Three-index conditions on a few orbitals: methanethiol (CH₃SH) with C–H1 at 1.6 Å, (6e, 6o)

The model geometry is Cs, with these bond lengths in Å: C–S 1.81; C–H1, C–H3 1.09; C–H2 1.09; S–H4 1.35. Angles: H2–C–S 106°, H1–C–S 112°, H4–S–C 97°. Dihedrals: H1–C–S–H4 62°, H2–C–S–H4 180°. From there C–H1 is set to 1.6 Å, the pieces moving rigidly. H is the Coulomb Hamiltonian of 6 electrons in the 6 natural orbitals of a singlet CASSCF/cc-pVDZ solution, with 10 inner orbitals kept full. This finite model is defined by its integrals in double precision, and its lower bounds say nothing about the continuum.

Orbitals (main atomic weights):
1: σ(C–H2); C 2p 38%, H2 1s 36%
2: σ(S–H4); S 3p 46%, H4 1s 38%
3: σ(C–H1); H1 1s 50%, C 2p 43%
4: σ*(C–H1); H1 1s 50%, C 2p 38%
5: σ*(S–H4); H4 1s 49%, S 3p 36%
6: σ*(C–H2); H2 1s 51%, C 2p 29%

The determinant Φ with occupations |222000⟩ lies at −437.6471 hartree. E is H's lowest singlet eigenvalue, in millihartree (mEh) from there, and −E will be called the correlation energy. On which orbitals must T1 and T2′ be imposed to mend the DQG lower bound?

Energy bounds are rounded outwards (lower ones down, upper ones up). The gaps and percentages that follow come from the printed numbers.

⟨H⟩ is linear in the one- and two-electron density matrices (the moments), so its minimum under conditions that every state obeys is a lower bound, here certified in interval arithmetic. The minimizing moments are called the optimum. With annihilators a, occupations n = a†a and their total N, ⟨B†B⟩ ≥ 0 for any linear combination B of monomials aa (D), a†a† (Q) or a†a (G). For aaa (T1) or a†aa (T2), the three-electron terms cancel in ⟨B†B + BB†⟩ ≥ 0. T2′ is ⟨B†B + CC†⟩ ≥ 0, where C is of type a†aa and B adds single annihilators to it. The moments are spin-invariant, and obey the sum rules ⟨X(N − 6)⟩ = ⟨XS_z⟩ = 0 for X = 1 or a†a.

Full CI (175 singlet functions) gives a state Ψ with the leading weights |222000⟩ 0.940, |220200⟩ 0.037, |202020⟩ 0.0083, |022002⟩ 0.0049, |112002⟩ 0.0018, |112020⟩ 0.0017 and occupations 1.982, 1.976, 1.921, 0.079, 0.023, 0.019. Ψ proves E ≤ −68.8499 and is numerically exact, so a lower bound's gap to that is its own slack. DQG gives E ≥ −70.373 in 0.3 s, a gap of 1.5231 mEh, or 2.2% of the correlation energy.

Restricted to k orbitals, T1 and T2′ are matrices with one row for each operator, or k(2k² − k + 1) spin-adapted rows. The DQG optimum, with (uncertified) occupations 1.981, 1.976, 1.920, 0.080, 0.024, 0.020, violates them by over 10⁻⁵ on 3 of the 15 pairs, 17 of the 20 triples and 15 of the 15 quadruples of orbitals. An eigenvalue is the least value of a condition's mean square over B with coefficients of norm 1. Each line below adds the conditions on one of the most violated sets to DQG, or on all sets of a size at once, as separate matrices.
orbitals | rows | lowest eigenvalue | E ≥ | DQG gap closed
{3,6} | 14 | −0.0011 | −70.353 | 1.3%
{1,4} | 14 | −0.00077 | −70.368 | 0.3%
{3,4,6} | 48 | −0.0014 | −70.244 | 8.5%
{1,3,6} | 48 | −0.0013 | −70.345 | 1.8%
{3,5,6} | 48 | −0.0013 | −70.335 | 2.5%
{1,3,4,6} | 116 | −0.0029 | −69.925 | 29%
{1,3,5,6} | 116 | −0.0018 | −70.308 | 4.3%
{2,3,4,6} | 116 | −0.0017 | −70.183 | 12%
{3,4,5,6} | 116 | −0.0017 | −70.165 | 14%
all pairs | 210 | – | −70.345 | 1.8%
all triples | 960 | – | −70.162 | 14%
all quadruples | 1740 | – | −69.552 | 54%

Now grow the best of those quadruples, 1 [σ(C–H2)], 3 [σ(C–H1)], 4 [σ*(C–H1)] and 6 [σ*(C–H2)], by adding each time the orbital that exposes the lowest eigenvalue. The DQG optimum violates T1 on the set. Take B₁ = a₆↓a₄↑a₃↑ and B₂ = a₆↑a₄↑a₃↓ (braces are anticommutators).
rounded mean of | Ψ | DQG
{B₁†, B₁} = n₃↑n₄↑n₆↓ + (1−n₃↑)(1−n₄↑)(1−n₆↓) = 1 − n₃↑ − n₄↑ − n₆↓ + n₃↑n₄↑ + n₃↑n₆↓ + n₄↑n₆↓ | 0.0005 | 0.0000
{B₂†, B₂} = n₃↓n₄↑n₆↑ + (1−n₃↓)(1−n₄↑)(1−n₆↑) | 0.0004 | −0.0001
{B₁†, B₂} = [n₄↑ + (1−n₄↑)]a†₃↑a†₆↓a₆↑a₃↓ = a†₃↑a†₆↓a₆↑a₃↓ | 0.0003 | 0.0007
The last column's −0.0001 for B₂ is already impossible, and the cross term makes it worse. For B = B₁ − B₂, ⟨B†B + BB†⟩ = 0.0000 − 0.0001 − 2×0.0007 = −0.0015, against 0.0003 in Ψ.
The DQG optimum violates T2′ on the set. Take B₁ = a†₁↓a₄↑a₃↑ and B₂ = a†₄↓a₆↑a₄↑.
rounded mean of | Ψ | DQG
{B₁†, B₁} = (1−n₁↓)n₃↑n₄↑ + n₁↓(1−n₃↑)(1−n₄↑) = n₁↓ − n₁↓n₃↑ − n₁↓n₄↑ + n₃↑n₄↑ | 0.0003 | 0.0001
{B₂†, B₂} = n₄↑(1−n₄↓)n₆↑ + (1−n₄↑)n₄↓(1−n₆↑) | 0.0004 | 0.0000
{B₁†, B₂} = −[n₄↑ + (1−n₄↑)]a†₃↑a†₄↓a₆↑a₁↓ = −a†₃↑a†₄↓a₆↑a₁↓ | 0.0001 | 0.0007
In the last column B₂ has a mean square of about zero, which by Cauchy–Schwarz leaves no room for such a cross term. For B = B₁ − B₂, ⟨B†B + BB†⟩ = 0.0001 + 0.0000 − 2×0.0007 = −0.0013, against 0.0005 in Ψ. With 116 rows on {1,3,4,6} (0.5 s), E ≥ −69.925: 29% of the DQG gap is closed.

Adding orbital 2 or 5 would expose an eigenvalue of −0.0035 or −0.0028, so 2 [σ(S–H4)] is next. The previous optimum violates T1 on the enlarged set. Take B₁ = a₆↑a₄↑a₂↑ and B₂ = a₆↑a₄↑a₁↑.
rounded mean of | Ψ | optimum
{B₁†, B₁} = n₂↑n₄↑n₆↑ + (1−n₂↑)(1−n₄↑)(1−n₆↑) = 1 − n₂↑ − n₄↑ − n₆↑ + n₂↑n₄↑ + n₂↑n₆↑ + n₄↑n₆↑ | 0.0100 | 0.0066
{B₂†, B₂} = n₁↑n₄↑n₆↑ + (1−n₁↑)(1−n₄↑)(1−n₆↑) | 0.0015 | 0.0009
{B₁†, B₂} = [n₄↑n₆↑ − (1−n₄↑)(1−n₆↑)]a†₂↑a₁↑ = −(1 − n₄↑ − n₆↑)a†₂↑a₁↑ | 0.0033 | 0.0033
In the last column the cross term's size exceeds the Cauchy–Schwarz limit √(0.0066×0.0009) = 0.0024. For B = B₁ − 2B₂, ⟨B†B + BB†⟩ = 0.0066 + 4×0.0009 − 4×0.0033 = −0.0030, against 0.0028 in Ψ.
The previous optimum violates T2′ on the enlarged set. Take B₁ = a†₂↓a₃↑a₁↑, B₂ = a†₂↓a₃↑a₂↑ and B₃ = a†₂↓a₂↑a₁↑.
rounded mean of | Ψ | optimum
{B₁†, B₁} = n₁↑(1−n₂↓)n₃↑ + (1−n₁↑)n₂↓(1−n₃↑) = n₂↓ − n₁↑n₂↓ + n₁↑n₃↑ − n₂↓n₃↑ | 0.00941 | 0.00659
{B₂†, B₂} = n₂↑(1−n₂↓)n₃↑ + (1−n₂↑)n₂↓(1−n₃↑) | 0.00232 | 0.00152
{B₃†, B₃} = n₁↑n₂↑(1−n₂↓) + (1−n₁↑)(1−n₂↑)n₂↓ | 0.00025 | 0.00005
{B₁†, B₂} = [(1−n₂↓)n₃↑ − n₂↓(1−n₃↑)]a†₁↑a₂↑ = −(n₂↓ − n₃↑)a†₁↑a₂↑ | −0.00261 | −0.00237
{B₁†, B₃} = [n₁↑(1−n₂↓) − (1−n₁↑)n₂↓]a†₃↑a₂↑ = (n₁↑ − n₂↓)a†₃↑a₂↑ | 0.00054 | 0.00127
{B₂†, B₃} = −[n₂↑(1−n₂↓) − (1−n₂↑)n₂↓]a†₃↑a₁↑ = −(n₂↑ − n₂↓)a†₃↑a₁↑ | −0.00011 | 0.00043
For B = B₁ + B₂ − 2B₃, the last column gives ⟨B†B + BB†⟩ = 0.00659 + 0.00152 + 4×0.00005 − 2×0.00237 − 4×0.00127 − 4×0.00043 = −0.00323, against 0.00579 in Ψ. With 230 rows on {1,2,3,4,6} (0.9 s), E ≥ −69.386: 65% of the DQG gap is closed.

Orbital 5 [σ*(S–H4)] comes last. The previous optimum violates T1 on the enlarged set. Take B₁ = a₆↑a₃↑a₁↑, B₂ = a₅↑a₃↑a₂↑ and B₃ = a₄↑a₃↑a₂↑.
rounded mean of | Ψ | optimum
{B₁†, B₁} = n₁↑n₃↑n₆↑ + (1−n₁↑)(1−n₃↑)(1−n₆↑) = 1 − n₁↑ − n₃↑ − n₆↑ + n₁↑n₃↑ + n₁↑n₆↑ + n₃↑n₆↑ | 0.00169 | 0.00146
{B₂†, B₂} = n₂↑n₃↑n₅↑ + (1−n₂↑)(1−n₃↑)(1−n₅↑) | 0.00153 | 0.00131
{B₃†, B₃} = n₂↑n₃↑n₄↑ + (1−n₂↑)(1−n₃↑)(1−n₄↑) | 0.00028 | 0.00020
{B₁†, B₂} = [n₃↑ + (1−n₃↑)]a†₁↑a†₆↑a₅↑a₂↑ = a†₁↑a†₆↑a₅↑a₂↑ | 0.00126 | 0.00109
{B₁†, B₃} = [n₃↑ + (1−n₃↑)]a†₁↑a†₆↑a₄↑a₂↑ = a†₁↑a†₆↑a₄↑a₂↑ | 0.00029 | 0.00017
{B₂†, B₃} = [n₂↑n₃↑ − (1−n₂↑)(1−n₃↑)]a†₅↑a₄↑ = −(1 − n₂↑ − n₃↑)a†₅↑a₄↑ | 0.00007 | −0.00040
For B = B₁ − B₂ − B₃, the last column gives ⟨B†B + BB†⟩ = 0.00146 + 0.00131 + 0.00020 − 2×0.00109 − 2×0.00017 − 2×0.00040 = −0.00035, against 0.00054 in Ψ.
The previous optimum violates T2′ on the enlarged set. Take B₁ = a†₅↓a₅↑a₃↑ and B₂ = a†₅↓a₄↑a₃↑.
rounded mean of | Ψ | optimum
{B₁†, B₁} = n₃↑n₅↑(1−n₅↓) + (1−n₃↑)(1−n₅↑)n₅↓ = n₅↓ + n₃↑n₅↑ − n₃↑n₅↓ − n₅↑n₅↓ | 0.00076 | 0.00063
{B₂†, B₂} = n₃↑n₄↑(1−n₅↓) + (1−n₃↑)(1−n₄↑)n₅↓ | 0.00040 | 0.00024
{B₁†, B₂} = [n₃↑(1−n₅↓) − (1−n₃↑)n₅↓]a†₅↑a₄↑ = (n₃↑ − n₅↓)a†₅↑a₄↑ | 0.00012 | −0.00050
In the last column the cross term's size exceeds the Cauchy–Schwarz limit √(0.00063×0.00024) = 0.00039. For B = B₁ + B₂, ⟨B†B + BB†⟩ = 0.00063 + 0.00024 − 2×0.00050 = −0.00013, against 0.00140 in Ψ. With 402 rows on {1,2,3,4,5,6} (2.6 s), E ≥ −68.8644: 99.0% of the DQG gap is closed, and 0.0145 mEh (0.021% of the correlation energy) is left.

Leaving one orbital out loses part of the full gain, from DQG to T1 and T2′ on all orbitals:
orbital | occupation in Ψ | E ≥ | share of the full gain lost
1 [σ(C–H2)] | 1.982 | −70.023 | 77%
2 [σ(S–H4)] | 1.976 | −69.664 | 53%
3 [σ(C–H1)] | 1.921 | −69.950 | 72%
4 [σ*(C–H1)] | 0.079 | −69.987 | 74%
5 [σ*(S–H4)] | 0.023 | −69.386 | 35%
6 [σ*(C–H2)] | 0.019 | −69.962 | 73%

So 5 of the 6 orbitals, with 57% of the rows, bring 65% of what all 6 gain.